Ground-state phase diagram of the hard-core lattice gas on the stacked triangular lattice

The infinite stacked triangular lattice consists of the integer points (x, y, z), with metric R² = x² + xy + y² + 2z². Each site has an occupation n = 0 or 1, and H = Σ V nᵢnⱼ − Σ μ nᵢ, counting each pair once, with couplings labelled by symmetry class. No two particles may form a pair of class 1.

class | R² | example | pairs per site
1 | 1 | (0,0,0) to (1,0,0) | 3
2 | 2 | (0,0,0) to (0,0,1) | 1
3 | 3 | (0,0,0) to (1,0,1), Δz = ±1 | 6
3′ | 3 | (0,0,0) to (1,1,0), Δz = 0 | 3

Bound the ground-state energy per site, E₀, for all real V₂, V₃, V₃′ and μ.

With spatial averages θ = ⟨n⟩ and P = ⟨nᵢnⱼ⟩, the energy per site is E = −μθ + V₂P₂ + 6V₃P₃ + 3V₃′P₃′. An inequality that holds in every state of a small cluster can be averaged over all the cluster's symmetry images. That makes it a linear constraint on these moments in any configuration, periodic or not. Below, a, b, c, … are the values on a cluster's sites, in order, and brackets give the classes of their pairs.

On the pair a (0,0,0), b (1,1,0) [in class 3′], L₁ = ⟨b(1−a)⟩ = θ − P₃′ ≥ 0.
On the tetrahedron a (0,0,0), b (1,0,0), c (0,1,0), d (0,0,1) [ab, ac, bc excluded; ad in class 2; bd, cd in 3], the integer N = a+b+c−d has ⟨N⟩ = 2θ and ⟨N²⟩ = 4θ − 2P₂ − 4P₃, so N(N−1) ≥ 0 gives L₂ = θ − P₂ − 2P₃ ≥ 0.
On the rhombus a (0,0,0), b (1,0,0), c (0,1,0), d (1,1,0) [ab, ac, bc, bd, cd excluded; ad in 3′], N = a+b+c+d has ⟨N⟩ = 4θ and ⟨N²⟩ = 4θ + 2P₃′, so (N−1)(N−2) ≥ 0 gives L₃ = 1 − 4θ + P₃′ ≥ 0.
On a (0,0,0), b (1,0,0), c (0,1,0), d (1,1,0), e (1,0,1), f (0,1,1) [ab, ac, bc, bd, cd, ef excluded; be, cf in 2; ae, af, bf, ce, de, df in 3; ad in 3′], N = a+b+c+d−e−f has ⟨N⟩ = 2θ and ⟨N²⟩ = 6θ − 4P₂ − 12P₃ + 2P₃′, so N(N−1) ≥ 0 gives L₄ = 2θ − 2P₂ − 6P₃ + P₃′ ≥ 0.
On the sites of L₄, N = a+b+c+d+e+f has ⟨N⟩ = 6θ and ⟨N²⟩ = 6θ + 4P₂ + 12P₃ + 2P₃′, so (N−1)(N−2) ≥ 0 gives L₅ = 1 − 6θ + 2P₂ + 6P₃ + P₃′ ≥ 0.
On a (0,0,0), b (1,0,0), c (0,1,0), d (0,0,1), e (1,0,1), f (0,1,1) [ab, ac, bc, de, df, ef excluded; ad, be, cf in 2; ae, af, bd, bf, cd, ce in 3], N = a+b+c+d+e+f has ⟨N⟩ = 6θ and ⟨N²⟩ = 6θ + 6P₂ + 12P₃, so (N−1)(N−2) ≥ 0 gives L₆ = 1 − 6θ + 3P₂ + 6P₃ ≥ 0.
On a (1,−1,0), b (0,0,0), c (1,0,0), d (2,0,0), e (0,1,0), f (1,1,0), g (0,0,1), k (1,0,1), l (0,1,1), m (1,1,1), add these lines, whose means follow the arrows:
  −(a + b + d + f + g + l + m) − 2(c + e + k) → −13θ
  2ck + bg + el + fm → 5P₂
  2ek + ag + ak + bk + bl + cg + cl + cm + dk + dm + eg + em + fk + fl → 15P₃
  ad + ae + de → 3P₃′
Over 84 allowed states the least sum is −2, so L₇ = 2 − 13θ + 5P₂ + 15P₃ + 3P₃′ ≥ 0.
On a (1,0,0), b (2,0,0), c (0,1,0), d (1,1,0), e (2,1,0), f (0,2,0), g (1,2,0), k (1,0,1), l (2,0,1), m (0,1,1), o (1,1,1), p (2,1,1), r (0,2,1), s (1,2,1), add:
  −(a + b + c + e + f + g + k + l + m + p + r + s) − 2(d + o) → −16θ
  2do + ak + bl + cm + ep + fr + gs → 8P₂
  al + am + ao + bk + bo + bp + ck + co + cr + dk + dl + dm + dp + dr + ds + el + eo + es + fm + fo + fs + go + gp + gr → 24P₃
  ae + af + bc + bg + cg + ef + kp + kr + lm + ls + ms + pr → 12P₃′
Over 361 allowed states the least sum is −2, so L₈ = 1 − 8θ + 4P₂ + 12P₃ + 6P₃′ ≥ 0.

These, with the obvious P₂ ≥ 0, P₃ ≥ 0 and P₃′ ≥ 0, enclose a polytope with 9 vertices. As E is linear, its least value at a vertex bounds E₀ from below.

vertex | k with Lₖ = 0 | θ | P₂ | P₃ | P₃′ | E
I | 1, 2, 4 | 0 | 0 | 0 | 0 | 0
II | 1, 2, 3, 5, 6 | 1/3 | 1/3 | 0 | 1/3 | (V₂ + 3V₃′ − μ)/3
III | 1, 2, 3, 4, 6 | 1/3 | 0 | 1/6 | 1/3 | (3V₃ + 3V₃′ − μ)/3
IV | 2, 3, 4, 5, 7, 8 | 1/4 | 1/4 | 0 | 0 | (V₂ − μ)/4
V | 3, 4, 5, 6, 7, 8 | 1/4 | 0 | 1/12 | 0 | (2V₃ − μ)/4
VI | 1, 6 | 1/6 | 0 | 0 | 1/6 | (3V₃′ − μ)/6
VII | 6, 7, 8 | 1/6 | 0 | 0 | 1/18 | (V₃′ − μ)/6
VIII | 8 | 1/8 | 0 | 0 | 0 | −μ/8
IX | 5, 6, 7 | 2/9 | 1/9 | 0 | 1/9 | (V₂ + 3V₃′ − 2μ)/9

Periodic structures realize these:
I: the empty lattice.
II: particles only where x − y ≡ 0 mod 3 (3-site cell, space group P6/mmm).
III: particles only where x − y − z ≡ 0 mod 3 (3-site cell, space group R-3m).
IV: particles only at (0,0,0), with periods (0,0,1), (2,0,0), (0,2,0) (4-site cell, space group P6/mmm).
V: particles only at (0,0,0), with periods (1,0,1), (1,0,−1), (0,2,0) (4-site cell, space group Fmmm).
VI: particles only where 2x − 2y + 3z ≡ 0 mod 6 (6-site cell, space group P6/mmm).
VII: particles only where x − y + 3z ≡ 0 mod 6 (6-site cell, space group Immm).
VIII: particles only at (0,0,0), with periods (2,0,0), (0,2,0), (0,0,2) (8-site cell, space group P6/mmm).
IX: particles only at (0,0,0), (0,0,2), with periods (2,−1,−1), (1,1,1), (1,−2,1) (9-site cell, space group R-3m).

As all 9 are realized, the bound is always exact. A realized vertex is a ground state wherever no adjacent vertex (in brackets) is lower, for example:
VII: 3V₂ ≥ 2V₃′ + μ (IV), 6V₃ ≥ 2V₃′ + μ (V), V₃′ ≥ 0 (VI), μ ≥ 4V₃′ (VIII), 2V₂ + 3V₃′ ≥ μ (IX).
VIII: μ ≥ 0 (I), 2V₂ ≥ μ (IV), 4V₃ ≥ μ (V), 4V₃′ ≥ μ (VII).
IX: 2V₂ + 6V₃′ ≥ μ (II), 5V₂ ≥ 12V₃′ + μ (IV), 18V₃ ≥ 4V₂ + 12V₃′ + μ (V), μ ≥ 2V₂ + 3V₃′ (VII).

The last table starts from the box in which each moment has its own range, and admits the Lₖ by cluster size. It counts the region's vertices and those that a structure realizes. The searches whose results were kept took 0.2 s, with candidate clusters and inequalities already listed.

inequalities | vertices | realized | relative volume
none | 16 | 1 | 4500
up to 2 sites | 12 | 1 | 2250
up to 4 sites | 7 | 4 | 2.01
up to 6 sites | 7 | 6 | 1.013
up to 10 sites | 9 | 8 | 1.006
up to 14 sites | 9 | 9 | 1.00